Band minimum with anisotropic spin–orbit coupling, in a rectangular lattice with plane group pm

A spin-½ particle in the infinite plane has H = p² + 0.8 p₁σy − 0.4 p₂σx + V, where p₁ and p₂ are the components of −i∇ along ∇x and across it (on the side of ∇y), and

V = 0.2 C₁ + 0.2 C₂ + 0.1 C₃ + 0.2 C₄
C₁ = cos x
C₂ = cos y
C₃ = sin y
C₄ = cos x cos y

The coordinates are the phases bᵢ·r of the cell's reciprocal basis, so ∇² = ∂x² + 1.5∂y², with energies in units of ħ²b₁²/2m. Reciprocal vectors G = (h, j) have integer entries, and |G|² = h² + 1.5j². Bound its least energy E₁ over all Bloch vectors.

Bounds are rounded outwards (lower ones down, upper ones up), and squared distances are rounded up. Percentages come from the printed numbers.

Term by term V ≥ −(0.2×1 + 0.2×1 + 0.1×1 + 0.2×1) = −0.7, and subdividing the cell proves V ≥ v = −0.301. First bound E₀, the least energy of p² + V, whose eigenfunction is positive and so fully symmetric.

function | t = p² | mean square
f₁ = 1 | 0 | 1
f₂ = cos x | 1 | 1/2
f₃ = cos y | 1.5 | 1/2
f₄ = sin y | 1.5 | 1/2
f₅ = cos x cos y | 2.5 | 1/4
f₆ = cos x sin y | 2.5 | 1/4
f₇ = cos 2x | 4 | 1/2
f₈ = cos 2x cos y | 5.5 | 1/4

C₁f₁ = f₂
C₂f₁ = f₃
C₃f₁ = f₄
C₄f₁ = f₅
Vf₁ = 0.2 f₂ + 0.2 f₃ + 0.1 f₄ + 0.2 f₅
C₁f₂ = (1/2) f₁ + (1/2) f₇
C₂f₂ = f₅
C₃f₂ = f₆
C₄f₂ = (1/2) f₃ + (1/2) f₈
Vf₂ = 0.1 f₁ + 0.1 f₃ + 0.2 f₅ + 0.1 f₆ + 0.1 f₇ + 0.1 f₈

Orthogonal to f₁ and f₂, p² + V ≥ t + v ≥ 1.5 − 0.301 = 1.199. So E = −0.04 is a lower bound if the Schur complement of p² + V − E on f₁ and f₂ is nonnegative. Each other function lowers that by at most the product of its couplings over t + v − E, which leaves [[a, b], [b, c]], with
a = 0.04 − 0.025/1.239 − 0.01/2.239 ≥ 0.0153
c = 0.52 − 0.005/1.239 − 0.0125/2.239 − 0.005/3.739 − 0.0025/5.239 ≥ 0.5085
|b| = |0.1 − 0.01/1.239 − 0.01/2.239| ≤ 0.0875
As a > 0 and ac ≥ b², E₀ ≥ −0.04. From above, f₁ + u f₂ has energy (0.2 u + 0.5 u²)/(1 + 0.5 u²), and u = −0.2 gives E₀ ≤ −0.019. More functions give −0.0355 ≤ E₀ ≤ −0.0354.

Without V the least energy is min [p² − 0.8 |p|] = −0.16, so E₁ ≥ −0.461. Multiplying the minimizing spinor plane wave by that eigenfunction gives E₁ ≤ E₀ − 0.16 ≤ −0.195. Completing squares, H = (p₁ + 0.4σy)² + (p₂ − 0.2σx)² − 0.2 + V. A gauge field, even a matrix one, can't bring the kinetic energy below that of the spinor's modulus, so this diamagnetic inequality gives E₁ ≥ E₀ − 0.2 ≥ −0.236. Or give a share s of p² to the spin terms and the rest to V, and add the two parts' least energies. These rows include the best of s = 0.1, 0.2, …, 0.9:

s | spin part ≥ | lattice part ≥ | E₁ ≥
0.6 | −0.267 | −0.073 | −0.340
0.8 | −0.200 | −0.110 | −0.310

V's symmetries, with the spin turned to match, and time reversal leave 1/4 of the zone, a quadrilateral with corners Γ = (0, 0), X = (1/2, 0), Y = (0, 1/2) and S = (1/2, 1/2). Keep 82 spinor waves, and use H ≥ p² − 0.8 |p| − 0.301 on the rest, with |p| ≥ |G| − max |k|, in a Schur complement at energy 0.7, to get a lower matrix. Cut the domain into cells, and let μ be the lower matrix's least eigenvalue at k, which is at most the lowest band there. For any point c, μ − |k − c|² is concave in k, so its least value at the corners bounds the whole cell. With rounded entries, eight triangles give E₁ ≥ −0.199:

corners | μ there | c | squared distance to c | least difference
Γ, Y, S | −0.059, 0.074, 0.035 | (0.21, 0.21) | 0.111, 0.171, 0.211 | −0.176
Γ, (1/4, 0), (1/4, 1/4) | −0.059, −0.176, −0.125 | (0.25, 0.06) | 0.068, 0.006, 0.055 | −0.182
(1/4, 0), (3/8, 0), (3/8, 1/8) | −0.176, −0.196, −0.183 | (0.38, 0.03) | 0.019, 0.002, 0.014 | −0.198
(1/4, 0), (3/8, 1/8), (1/4, 1/4) | −0.176, −0.183, −0.125 | (0.32, 0.07) | 0.013, 0.008, 0.054 | −0.191
(1/4, 1/4), (3/8, 1/8), (1/2, 1/4) | −0.125, −0.183, −0.140 | (3/8, 1/8) | 0.040, 0, 0.040 | −0.183
(1/4, 1/4), (1/2, 1/4), S | −0.125, −0.140, 0.035 | (0.4, 0.25) | 0.023, 0.010, 0.104 | −0.150
(3/8, 0), X, (3/8, 1/8) | −0.196, −0.188, −0.183 | (0.41, 0.03) | 0.003, 0.010, 0.015 | −0.199
(3/8, 1/8), X, (1/2, 1/4) | −0.183, −0.188, −0.140 | (0.46, 0.06) | 0.014, 0.007, 0.056 | −0.197

Ritz's value at about (0.398, 0), found by the bisection below, gives E₁ ≤ −0.196515. The slack is the distance to the best upper bound, as a share of E₀ − E₁ ≈ 0.161. Now bisect the worst cell repeatedly, each half keeping its parent's bound if that is better. Here the corner values and distances aren't rounded.

method | E₁ ≥ | slack | time
diamagnetic | −0.236 | 25% | –
sharing, s = 0.8 | −0.310 | 70% | –
two triangles | −0.218 | 13% | 8 ms
eight triangles | −0.1978 | 0.80% | 44 ms
30 triangles | −0.196519 | 0.0025% | 0.2 s

So −0.196519 ≤ E₁ ≤ −0.196515. At Γ the band is at least −0.059, so the minimum isn't there. The spin terms gain between 1.00 and 1.01 times what they do without V. At other couplings:

spin–orbit terms times | E₀ − E₁ | without V | a near-best k
0.5 | [0.040, 0.041] | 0.040 | (0.20, 0)
1 | [0.161, 0.162] | 0.160 | (0.40, 0)
1.5 | [0.361, 0.362] | 0.360 | (0.40, 0)